Bottom of the lowest band, from local energies, in an orthorhombic lattice with space group Pnma

A particle in the infinite continuum has H = −∇² + V, where

V = −C₁ + 1.5 C₂ − 1.5 C₃
C₁ = cos x cos z
C₂ = sin y sin z
C₃ = sin 2x sin y

The coordinates are the phases bᵢ·r of the cell's reciprocal basis, so ∇² = ∂x² + 1.5∂y² + 2∂z², with energies in units of ħ²b₁²/2m. Reciprocal vectors G = (h, j, l) have integer entries, and |G|² = h² + 1.5j² + 2l². Bound the least energy E₀, which is measured from V's mean.

Bounds and percentage ranges are rounded outwards (lower limits down, upper ones up). Percentages come from the printed numbers.

Term by term V ≥ −(1×1 + 1.5×1 + 1.5×1) = −4, and subdividing the cell proves V ≥ v = −3.17. To improve on E₀ ≥ −3.17, write H = (∇ + ∇S)†·(∇ + ∇S) + ε, with S real and periodic. Here ε = V + ∇²S − |∇S|² is the local energy of exp(−S). The first term is nonnegative and annihilates exp(−S), so min ε ≤ E₀ ≤ max ε (Barta).

Build S from C₁, C₂ and C₃. Each symmetrized wave C below has −∇²C = tC, so its coefficient in ∇Cᵢ·∇Cⱼ is that in CᵢCⱼ times (tᵢ + tⱼ − t)/2.

wave | t | size at most
C₁ | 3 | 1
C₂ | 3.5 | 1
C₃ | 5.5 | 1
C₄ = cos 2x | 4 | 1
C₅ = sin x sin y cos z | 4.5 | 1
C₆ = sin 2x sin z | 6 | 1
C₇ = cos 2y | 6 | 1
C₈ = cos 2z | 8 | 1
C₉ = cos x sin y sin 2z | 10.5 | 1
C₁₀ = sin 2x cos 2y sin z | 12 | 1
C₁₁ = cos 2x cos 2z | 12 | 1
C₁₂ = sin 3x sin y cos z | 12.5 | 1
C₁₃ = cos 2y cos 2z | 14 | 1
C₁₄ = cos 4x | 16 | 1
C₁₅ = cos 4x cos 2y | 22 | 1

C₁² = 1/4 + (1/4) C₄ + (1/4) C₈ + (1/4) C₁₁, so |∇C₁|² = 3/4 + (1/4) C₄ − (1/4) C₈ − (3/4) C₁₁
C₁C₂ = (1/2) C₉, so ∇C₁·∇C₂ = −C₉
C₁C₃ = (1/2) C₅ + (1/2) C₁₂, so ∇C₁·∇C₃ = C₅ − C₁₂
C₂² = 1/4 − (1/4) C₇ − (1/4) C₈ + (1/4) C₁₃, so |∇C₂|² = 7/8 − (1/8) C₇ + (1/8) C₈ − (7/8) C₁₃
C₂C₃ = (1/2) C₆ − (1/2) C₁₀, so ∇C₂·∇C₃ = (3/4) C₆ + (3/4) C₁₀
C₃² = 1/4 − (1/4) C₇ − (1/4) C₁₄ + (1/4) C₁₅, so |∇C₃|² = 11/8 − (5/8) C₇ + (5/8) C₁₄ − (11/8) C₁₅

For S = s₁C₁ + s₂C₂ + s₃C₃, ε has mean −0.75 s₁² − 0.875 s₂² − 1.375 s₃², and its terms include C₁ times −1 − 3 s₁, C₂ times 1.5 − 3.5 s₂ and C₃ times −1.5 − 5.5 s₃.

The coefficients −1/3, 3/7 and −3/11 would make ∇²S cancel V. Tuned for a term-by-term estimate, S = −0.3 C₁ + 0.42 C₂ − 0.27 C₃ gives
ε = −0.3220875 − 0.1 C₁ + 0.03 C₂ − 0.015 C₃ − 0.0225 C₄ − 0.162 C₅ + 0.1701 C₆ + 0.0676125 C₇ + 0.00045 C₈ − 0.252 C₉ + 0.1701 C₁₀ + 0.0675 C₁₁ + 0.162 C₁₂ + 0.15435 C₁₃ − 0.0455625 C₁₄ + 0.1002375 C₁₅.
The waves add up to at most 1.5195 in size, so E₀ ≥ −1.842.

Tuned for the true minimum, S = −0.21 C₁ + 0.33 C₂ − 0.24 C₃ gives
ε = −0.2075625 − 0.37 C₁ + 0.345 C₂ − 0.18 C₃ − 0.011025 C₄ − 0.1008 C₅ + 0.1188 C₆ + 0.0496125 C₇ − 0.0025875 C₈ − 0.1386 C₉ + 0.1188 C₁₀ + 0.033075 C₁₁ + 0.1008 C₁₂ + 0.0952875 C₁₃ − 0.036 C₁₄ + 0.0792 C₁₅.
At (0, π/2, 0), ε ≈ −0.818, and subdivision proves −0.838 ≤ ε ≤ 0.62 everywhere.

Since min ε is concave in S, it can be maximized numerically, and then proved by subdivision. The listed waves join S in order of their terms' sizes in the last ε above. The shortfall is measured from the upper end of −0.3446 ≤ E₀ ≤ −0.3445, which Ritz's method and a Schur complement give in 567 fully symmetric functions (the ground state is positive, so it has that symmetry).

waves in S | rounded coefficients of C₁, C₂, C₃ | E₀ ≥ | relative shortfall | time
C₁, C₂ and C₃ | −0.21, 0.34, −0.24 | −0.837 | 143% | 81 ms
+ C₆, C₉ | −0.21, 0.34, −0.24 | −0.830 | 141% (little gain) | 0.1 s
+ C₅, C₁₀, C₁₂ | −0.29, 0.36, −0.24 | −0.648 | 88% | 0.3 s
+ C₄, C₇, C₈, C₁₁, C₁₃, C₁₄, C₁₅ | −0.31, 0.41, −0.27 | −0.416 | 21% | 4.0 s
+ 15 more from the previous row's ε | −0.32, 0.42, −0.27 | −0.372 | 8.0% | 1.2 s

Add one wave to C₁, C₂ and C₃ and optimize again, for six of the twelve others. C₅ with a rounded coefficient of −0.026 gives E₀ ≥ −0.738 (removing 20% of the shortfall), C₁₂ with 0.011 gives −0.734 (21%) and C₁₃ with 0.0099 gives −0.727 (22%). C₆, C₉ and C₁₀ each remove little or nothing.

Second-order perturbation theory gives −1²×(1/4)/3 − 1.5²×(1/4)/3.5 − 1.5²×(1/4)/5.5 ≈ −0.3463, which is provably too low, by 0.49% to 0.53% of |E₀|.